The magnetization curve of the spin-½ Heisenberg bond-alternating chain

Each cell n ∈ ℤ has spins aₙ and bₙ of length ½ (ħ = 1), and

H = H₀ − h Sᶻ_total, with H₀ = Σₙ [aₙ·bₙ + 0.5 bₙ·aₙ₊₁].

Bound M, the ground state's Sᶻ per cell, for h ≥ 0.

Bounds on energies, M and h are rounded outwards (lower ones down, upper ones up). Widths come from the printed bounds.

Let e(h) be the ground-state energy per cell. At h = 0.6, the translates of

K = 0.2 a₁·b₁ + 0.6 a₂·b₂ + 0.2 a₃·b₃ + 0.25 b₁·a₂ + 0.25 b₂·a₃ − 0.15 aᶻ₁ − 0.3 aᶻ₂ − 0.15 aᶻ₃ − 0.15 bᶻ₁ − 0.3 bᶻ₂ − 0.15 bᶻ₃

add up to H. The lowest sectors of K begin at −0.466 for total Sᶻ = −1 (15 states), −0.78654 for 0 (20), −0.78562 for 1 (15) and −0.692 for 2 (6). So e(0.6) ≥ −0.7866.

Below, L ≤ e comes in the same way from clusters of up to nine spins, with the best added operator that cancels between translates. These are separate certificates, which are not printed, and L(0.6) = −0.77717 improves on the bound from K. A matrix-product state with ⟨H₀⟩ ≤ ε and magnetization m (both rounded safely) gives e ≤ U = ε − hm, rounded up. Reversing all spins shows that M ≥ 0 for h > 0. A ground state at h is a trial state at h′, so (h′ − h)M ≤ U(h) − L(h′), and the best h′ on each side gives the last column. A cluster certificate proves M = 1 for h > 1.501.

h | ε | m | U | L | proved M
0 | −0.77693 | 0 | −0.77693 | −0.77717 | within ±0.00040
0.2 | −0.77693 | 0 | −0.77693 | −0.77717 | 0 to 0.00060
0.4 | −0.77693 | 0 | −0.77693 | −0.77717 | 0 to 0.0012
0.6 | −0.77693 | 0 | −0.77693 | −0.77717 | 0 to 0.14
0.8 | −0.6327 | 0.205 | −0.7967 | −0.8039 | 0.09 to 0.31
1 | −0.5141 | 0.337 | −0.8511 | −0.8586 | 0.23 to 0.44
1.2 | −0.358 | 0.4785 | −0.9322 | −0.9381 | 0.36 to 0.59
1.4 | −0.0886 | 0.6841 | −1.0463 | −1.0499 | 0.54 to 0.90
1.6 | 0.375 | 1 | −1.225 | −1.225 | 1

The trial energy −0.77693 exceeds L(0.6) by at most 0.00024, so M ≤ 0.00024/(0.6 − h) below 0.6. For 0 < h ≤ 0.45, this keeps M within 0 to 0.0016. The trial state at h = 0 has, averaged over n, ⟨aₙ·bₙ⟩ = −0.719 and ⟨bₙ·aₙ₊₁⟩ = −0.116.

At h = 0.4, the rows 0 and 0.6 give (−0.77717 + 0.77693)/0.4 ≤ M ≤ (−0.77693 + 0.77717)/0.2. That interval depends on the cluster (a run of sites in the order a₁, b₁, a₂, …) as follows. The row a₁…b₃ beats the −0.7866 of K on the same cluster, because K has only simple weights and no other added operator.

best of up to three clusters of each length, by the sum of both L | L(0) | L(0.6) | M(0.4) | width, as a part of saturation | time
a₁b₁a₂ | −0.809 | −0.87 | 0 to 0.47 | 47% | 0.04 s
a₁…b₂ | −0.809 | −0.809 | 0 to 0.17 | 17% | 0.05 s
a₁…a₃ | −0.7822 | −0.7824 | 0 to 0.028 | 2.8% | 0.06 s
a₁…b₃ | −0.7822 | −0.7822 | 0 to 0.027 | 2.7% | 0.08 s
a₁…a₄ | −0.778 | −0.778 | 0 to 0.0054 | 0.54% | 0.1 s
a₁…b₄ | −0.778 | −0.778 | 0 to 0.0054 | 0.54% | 0.4 s
first table (up to 9 spins) | −0.77717 | −0.77717 | 0 to 0.0012 | 0.12% | 3 s

The rounded table can't prove an exactly flat plateau, but it limits how wide one can be. A state of magnetization M has ⟨H₀⟩ ≥ L + hM for every row of the first table. To be a ground state it must lie at or below every trial energy, which is possible only between the fields listed here for chosen values of M.

M | ⟨H₀⟩ ≥ | lowest h | highest h
0 | −0.77717 | 0 | (−0.6327 + 0.77717)/0.205 ≤ 0.71
1/2 | −0.3381 | (−0.3381 + 0.5141)/(0.5 − 0.337) ≥ 1.07 | (−0.0886 + 0.3381)/(0.6841 − 0.5) ≤ 1.36